14 free fermions in a polyomino of 15 squares

· · · A · · ·
· · · B C · ·
· · · D E F G
H I J K L · ·
M N O · · · ·

A to O are unit squares. Spinless fermions fill the lowest 14 levels λₙ of the continuum −∇² in their union, which has hard walls. Bound each level and the total energy. What would spin change?

Bounds are rounded outwards (lower ones down, upper ones up). Gaps and percentages come from the printed bounds.

With area 15, the Li–Yau bound on the sum is 2π×14²/15 ≥ 82.10. Cutting the region into rectangles, and freeing each side that isn't entirely wall, lowers every level. A rectangle's levels are π² times the sum of (half-waves/length)² along x and y:

piece | size | hard on | levels/π²
A | 1×1 | left, right, top | 1 + (1/2)² = 5/4; too high: 1 + (3/2)² = 13/4
BC | 2×1 | left, right | (1/2)² + 0 = 1/4; 1 + 0 = 1; (1/2)² + 1 = 5/4; too high: 1 + 1 = 2
DEKL | 2×2 | bottom | 0 + (1/4)² = 1/16; (1/2)² + (1/4)² = 5/16; 0 + (3/4)² = 9/16; (1/2)² + (3/4)² = 13/16; 1 + (1/4)² = 17/16; too high: 0 + (5/4)² = 25/16
FG | 2×1 | right, bottom, top | (1/4)² + 1 = 17/16; too high: (3/4)² + 1 = 25/16
HIJMNO | 3×2 | left, bottom, top | (1/6)² + (1/2)² = 5/18; (1/2)² + (1/2)² = 1/2; (5/6)² + (1/2)² = 17/18; (1/6)² + 1 = 37/36; (1/2)² + 1 = 5/4; too high: (7/6)² + (1/2)² = 29/18

Hard partitions raise every level:

piece | size | levels/π²
A | 1×1 | 1 + 1 = 2; too high: 1 + 2² = 5
BCDEKL | 2×3 | (1/2)² + (1/3)² = 13/36; (1/2)² + (2/3)² = 25/36; 1 + (1/3)² = 10/9; (1/2)² + 1 = 5/4; 1 + (2/3)² = 13/9; 1 + 1 = 2; too high: (1/2)² + (4/3)² = 73/36
FG | 2×1 | (1/2)² + 1 = 5/4; 1 + 1 = 2; too high: (3/2)² + 1 = 13/4
HIJMNO | 3×2 | (1/3)² + (1/2)² = 13/36; (2/3)² + (1/2)² = 25/36; (1/3)² + 1 = 10/9; 1 + (1/2)² = 5/4; (2/3)² + 1 = 13/9; 1 + 1 = 2; too high: (4/3)² + (1/2)² = 73/36

Crouzeix–Raviart levels μₙ on triangles of diameter at most h give 1/λₙ ≤ 1/μₙ + (0.1893h)² (Liu). This proves λ₁₈ ≥ 21, which lets the Lehmann–Goerisch method turn 17 piecewise polynomial Ritz functions into lower bounds. Level by level, there are four lower bounds and two upper ones:

n | ≥ cut | ≥ enclosing 7×5 box | ≥ Liu | ≥ Lehmann | ≤ Ritz | ≤ partitioned
1 | 0.61 | 0.59 | 3.11 | 3.14886 | 3.14889 | 3.57
2 | 2.46 | 1.20 | 3.48 | 3.50264 | 3.50265 | 3.57
3 | 2.74 | 1.78 | 6.06 | 6.14050 | 6.14053 | 6.86
4 | 3.08 | 2.20 | 6.60 | 6.65989 | 6.65991 | 6.86
5 | 4.93 | 2.38 | 8.39 | 8.53723 | 8.53730 | 10.97
6 | 5.55 | 3.39 | 10.42 | 10.54983 | 10.54989 | 10.97
7 | 8.01 | 3.61 | 10.94 | 11.09256 | 11.09263 | 12.34
8 | 9.32 | 3.75 | 11.14 | 11.28085 | 11.28091 | 12.34
9 | 9.86 | 4.35 | 11.81 | 11.93011 | 11.93017 | 12.34
10 | 10.14 | 4.80 | 12.67 | 12.84110 | 12.84117 | 14.26
11 | 10.48 | 5.36 | 13.69 | 13.88272 | 13.88282 | 14.26
12 | 10.48 | 5.43 | 14.33 | 14.55279 | 14.55290 | 19.74
13 | 12.33 | 6.51 | 15.87 | 16.14507 | 16.14528 | 19.74
14 | 12.33 | 6.61 | 17.18 | 17.49164 | 17.49201 | 19.74

Below, bracketing sums the cut and partitioned columns, and the finer Liu row and the last row sum theirs. The other rows are separate runs. Rows with a polynomial degree use Lehmann–Goerisch and Ritz, on meshes that are plain or graded towards the re-entrant corners. Liu's totals are compared with the last upper bound.

method | size | total ≥ | total ≤ | gap/upper | time
bracketing | 5 and 4 pieces | 102 | 168 | 39% | –
Liu, h = 0.50 | 336 edges | 123.6 | – | 16% | 40 ms
Liu, h = 0.13 | 5664 edges | 145.6 | – | 1.5% | 0.5 s
degree 2 | 97 functions | no bound, as Ritz value 17 is 23.44 | 155.1 | – | 6 ms
degree 3 | 235 functions | 145.4 | 148.6 | 2.2% | 20 ms
degree 3, graded | 745 functions | 147.10 | 148.04 | 0.63% | 60 ms
degree 5, graded | 3591 functions | 147.7557 | 147.7571 | 0.00095% | 0.3 s

With spin ½, the 14 particles can share orbitals.

up, down | lower | upper | share of the polarized energy
13, 1 | 133.41 | 133.42 | 90%
12, 2 | 120.77 | 120.78 | 82%
11, 3 | 112.35 | 112.36 | 76%
10, 4 | 105.13 | 105.14 | 71%
9, 5 | 100.83 | 100.84 | 68%
8, 6 | 99.451 | 99.452 | 67%
7, 7 | 99.263 | 99.264 | 67%